Low levels of a Song–Lin-type potential for strangeonium, bounded by tangent power laws

In the continuum in three dimensions, H = −2∇² + V(r), in GeV and GeV⁻¹, for two quarks of mass 0.5, with V(r) = −0.6/√r + 0.5√r. A level (n,ℓ) has n radial nodes and angular momentum ℓ. Bound (0,0), (0,1), (1,0), (0,3), (1,2), (0,4), (2,1), (1,3) and (3,0), with errors relative to each level's kinetic energy.

Bounds are rounded outwards (lower ones down, upper ones up). Errors and gaps come from the printed numbers.

Here V′ = 0.05(6/r + 5)/√r is positive, and V″ = −0.025(18 + 5r)/r^(5/2). If V is a convex function of h(r), each tangent c + a h lies below V and bounds every level from below, by min–max. Concavity gives upper bounds. Any contact radius t is valid. The tables round the best t, and give the tangent's a and c, the level in the potential a h, and the bound that results. Errors are measured from the middle of the node count's intervals, in the last table.

For h = −1/r, rV″ + 2V′ = 0.075(2/r + 5)/√r is positive, so V is convex in h. Then a = 0.05√t (6 + 5t) and c = 0.75√t − 0.3/√t. The Coulomb levels give E ≥ c − 0.125a²/N², with N = n + ℓ + 1. This is best where t³V′ = 0.05t^(3/2) (6 + 5t) equals 4N².
level | N | t | a | c | level of a h | lower | error
(0,0) | 1 | 2.6 | 1.53183 | 1.02329 | −0.29331 | 0.729 | 43%
(0,1) | 2 | 4.8 | 3.2863 | 1.5062 | −0.3375 | 1.168 | 25%
(1,0) | 2 | 4.8 | 3.2863 | 1.5062 | −0.3375 | 1.168 | 67%
(0,3) | 4 | 8.7 | 7.3002 | 2.1105 | −0.4164 | 1.694 | 13%
(1,2) | 4 | 8.7 | 7.3002 | 2.1105 | −0.4164 | 1.694 | 38%
(0,4) | 5 | 10.5 | 9.478 | 2.3377 | −0.4492 | 1.888 | 11%
(2,1) | 4 | 8.7 | 7.3002 | 2.1105 | −0.4164 | 1.694 | 60%
(1,3) | 5 | 10.5 | 9.478 | 2.3377 | −0.4492 | 1.888 | 31%
(3,0) | 4 | 8.7 | 7.3002 | 2.1105 | −0.4164 | 1.694 | 80%

For h = r², rV″ − V′ = −0.375(2/r + 1)/√r is negative, so V is concave in h. Then a = 0.025(6 + 5t)/t^(5/2) and c = 0.375(t − 2)/√t. The oscillator gives E ≤ c + M√(2a), with M = 4n + 2ℓ + 3. This is best where t³V′ = 0.05t^(3/2) (6 + 5t) equals M².
level | M | t | a | c | level of a h | upper | error
(0,0) | 3 | 3.8 | 0.022203 | 0.3463 | 0.6322 | 0.979 | 36%
(0,1) | 5 | 5.9 | 0.010496 | 0.6021 | 0.7244 | 1.327 | 20%
(1,0) | 7 | 7.8 | 0.006621 | 0.7788 | 0.8055 | 1.585 | 40%
(0,3) | 9 | 9.6 | 0.004728 | 0.9198 | 0.8752 | 1.795 | 10%
(1,2) | 11 | 11.4 | 0.00358937 | 1.04401 | 0.93200 | 1.977 | 25%
(0,4) | 11 | 11.4 | 0.00358937 | 1.04401 | 0.93200 | 1.977 | 8.5%
(2,1) | 13 | 13.1 | 0.002878 | 1.1501 | 0.9863 | 2.137 | 34%
(1,3) | 13 | 13.1 | 0.002878 | 1.1501 | 0.9863 | 2.137 | 21%
(3,0) | 15 | 14.7 | 0.0023989 | 1.2422 | 1.0390 | 2.282 | 39%

For h = −1/√r, rV″ + 3V′/2 = 0.25/√r is positive, so V is convex in h. Then a = 0.6 + 0.5t and c = √t. By scaling, E ≥ c + 2ε(0.5a)^(4/3), where ε is a node-count bound for −∇² − 1/√r.
level | ε | t | a | c | level of a h | lower | error
(0,0) | −0.43805 | 2.9 | 2.050 | 1.7029 | −0.9054 | 0.797 | 22%
(0,1) | −0.28662 | 5.1 | 3.1500 | 2.2583 | −1.0505 | 1.207 | 14%
(1,0) | −0.26321 | 5.7 | 3.4500 | 2.3875 | −1.0891 | 1.298 | 34%
(0,3) | −0.18401 | 8.9 | 5.0500 | 2.9833 | −1.2654 | 1.717 | 7.8%
(1,2) | −0.17682 | 9.4 | 5.3000 | 3.0659 | −1.2968 | 1.769 | 21%
(0,4) | −0.15918 | 10.7 | 5.9500 | 3.2711 | −1.3622 | 1.908 | 6.5%
(2,1) | −0.16942 | 9.9 | 5.5500 | 3.1464 | −1.3213 | 1.825 | 32%
(1,3) | −0.15424 | 11.2 | 6.2000 | 3.3466 | −1.3944 | 1.952 | 18%
(3,0) | −0.16171 | 10.5 | 5.8500 | 3.2404 | −1.3529 | 1.887 | 41%

For h = √r, rV″ + V′/2 = −0.3/r^(3/2) is negative, so V is concave in h. Then a = 0.6/t + 0.5 and c = −1.2/√t. By scaling, E ≤ c + 2ε(0.5a)^(4/5), where ε is a node-count bound for −∇² + √r.
level | ε | t | a | c | level of a h | upper | error
(0,0) | 1.8334 | 3.3 | 0.68182 | −0.6606 | 1.5502 | 0.890 | 7.8%
(0,1) | 2.3005 | 5.4 | 0.611111 | −0.51640 | 1.78207 | 1.2657 | 2.8%
(1,0) | 2.5507 | 6.8 | 0.58824 | −0.4602 | 1.9165 | 1.457 | 7.1%
(0,3) | 2.9545 | 9.3 | 0.564516 | −0.39350 | 2.14798 | 1.7545 | 0.90%
(1,2) | 3.1204 | 10.4 | 0.55769 | −0.3721 | 2.2466 | 1.875 | 2.5%
(0,4) | 3.2124 | 11 | 0.554545 | −0.36181 | 2.30242 | 1.9407 | 0.64%
(2,1) | 3.2859 | 11.6 | 0.55172 | −0.3523 | 2.3455 | 1.994 | 3.8%
(1,3) | 3.3576 | 12.1 | 0.549587 | −0.34498 | 2.38926 | 2.0443 | 1.7%
(3,0) | 3.4522 | 12.8 | 0.54688 | −0.3354 | 2.4469 | 2.112 | 4.9%

A validated node count gives the true levels. They are shown with the gap between the best bounds above, the uncertified kinetic energy and mean radius, and the local power 1 + rV″/V′ there:
level | E between | envelope gap | ⟨T⟩ | ⟨r⟩ | power
(0,0) | 0.8655 and 0.8656 | 30% | 0.315 | 3.49 | 0.24
(0,1) | 1.25581 and 1.25582 | 16% | 0.358 | 5.62 | 0.32
(1,0) | 1.4295 and 1.4296 | 41% | 0.389 | 7.19 | 0.36
(0,3) | 1.75060 and 1.75061 | 8.7% | 0.431 | 9.43 | 0.39
(1,2) | 1.8635 and 1.8636 | 23% | 0.452 | 10.8 | 0.40
(0,4) | 1.93773 and 1.93774 | 7.1% | 0.461 | 11.2 | 0.40
(2,1) | 1.9758 and 1.9759 | 36% | 0.473 | 12.2 | 0.41
(1,3) | 2.03619 and 2.03620 | 19% | 0.480 | 12.5 | 0.41
(3,0) | 2.0876 and 2.0877 | 46% | 0.494 | 13.6 | 0.42

Of the eight steps between these levels in order of energy, the envelopes prove (0,0) < (0,1), (0,1) < (1,0), (1,0) < (0,3), (0,3) < (1,2) and (1,2) < (0,4). Convexity in −1/r itself (Baumgartner–Grosse–Martin) puts (1,0) above (0,1), (1,2) above (0,3), (2,1) above (1,2), (1,3) above (0,4) and (3,0) above (2,1), in fact by 0.17, 0.11, 0.11, 0.098 and 0.11. Concavity in r² puts (1,2) below (0,4) and (2,1) below (1,3), in fact by 0.074 and 0.060.